A conformal image of the disc, of degree 9

The region is the image of |z| < 1 under f = z + z²/10 + z³/15 − z⁸/40 − z⁹/45. Bound the lowest eigenvalue λ of the continuum −∇² with a hard wall.

Bounds are rounded outwards (lower ones down, upper ones up). Gaps and percentages come from the printed bounds.

Here f′ = 1 + z/5 + z²/5 − z⁷/5 − z⁸/5, and 1/5 + 1/5 + 1/5 + 1/5 ≤ 1, so Re f′ > 0 and f is one-to-one. Pulled back to the disc, with z = r exp(iθ), the problem is −∇²ψ = λ|f′|²ψ. The area is π(1 + 1/50 + 1/75 + 1/200 + 1/225) ≤ 1.04278π, so with j = 2.4048255…, Faber–Krahn gives λ ≥ j²/1.04278 ≥ 5.545. The trial state 1 − r² gives λ ≤ 1/(1/6 + 1/600 + 1/1500 + 1/18000 + 1/24750) ≤ 5.914. The torsion function solves −∇²w₁ = |f′|² term by term:

source | term of w₁ | ∫source×w₁/π
1 | (1 − r²)/4 | 511/4000
r²/25 | (1 − r⁴)/400 | 0.001710
r⁴/25 | (1 − r⁶)/900 | 0.000857
r¹⁴/25 | (1 − r¹⁶)/6400 | 0.000144
r¹⁶/25 | (1 − r¹⁸)/8100 | 0.000115
2r/5 × cos θ | (r − r³)/20 × cos θ | 0.001856
2r³/25 × cos θ | (r − r⁵)/300 × cos θ | 0.000187
2r¹⁵/25 × cos θ | (r − r¹⁷)/3600 × cos θ | 0.000025
2r²/5 × cos 2θ | (r² − r⁴)/30 × cos 2θ | 1/1800
−2r⁹/25 × cos 5θ | −(r⁵ − r¹¹)/1200 × cos 5θ | 0.000001
−2r⁸/25 × cos 6θ | −(r⁶ − r¹⁰)/800 × cos 6θ | 0.000002
−2r¹⁰/25 × cos 6θ | −(r⁶ − r¹²)/1350 × cos 6θ | 0.000002
−2r⁷/5 × cos 7θ | −(r⁷ − r⁹)/80 × cos 7θ | 0.000040
−2r⁹/25 × cos 7θ | −(r⁷ − r¹¹)/900 × cos 7θ | 0.000006
−2r⁸/5 × cos 8θ | −(r⁸ − r¹⁰)/90 × cos 8θ | 0.000025

The last column adds up to m₁ ≤ 0.13328. The disc with the same torsional rigidity πm₁ has a lower level (Kohler-Jobin), so λ ≥ j²/√(8m₁) ≥ 5.6006. Iterate −∇²wₙ₊₁ = |f′|²wₙ exactly, with mₙ = ∫|f′|²wₙ/π and m₀ = area/π. Then wₙ has the energy m₂ₙ₋₁/m₂ₙ, an upper bound, and the variance m₂ₙ₋₂/m₂ₙ − (m₂ₙ₋₁/m₂ₙ)². From below, Payne–Rayner's (∫ψ)² ≥ (4π/λ)∫ψ² gives λ²ⁿ⁺¹ ≥ 4/m₂ₙ, and Temple can use λ₂ ≥ 11, twice Faber–Krahn's bound (Krahn–Szegő).

n | m₂ₙ₋₁ | m₂ₙ | variance | Payne–Rayner | Temple | upper | Temple's gap/upper | time so far
1 | 0.1332753 | 0.02280776 | 11.575 | 5.5974 | 3.598 | 5.8435 | 38% | 5 ms
2 | 0.004028318 | 0.0007151521 | 0.164 | 5.6173 | 5.602 | 5.633 | 0.55% | 50 ms
3 | 0.0001270810 | 2.258606×10⁻⁵ | 0.0057 | 5.6201 | 5.6254 | 5.62653 | 0.020% | 0.2 s

The best mixtures of the first two, three and four iterates put λ in [5.612, 5.628], [5.626236, 5.626281] and [5.626277, 5.626278]. Against the last upper bound, Faber–Krahn is 1.4% too low, and Kohler-Jobin 0.46%.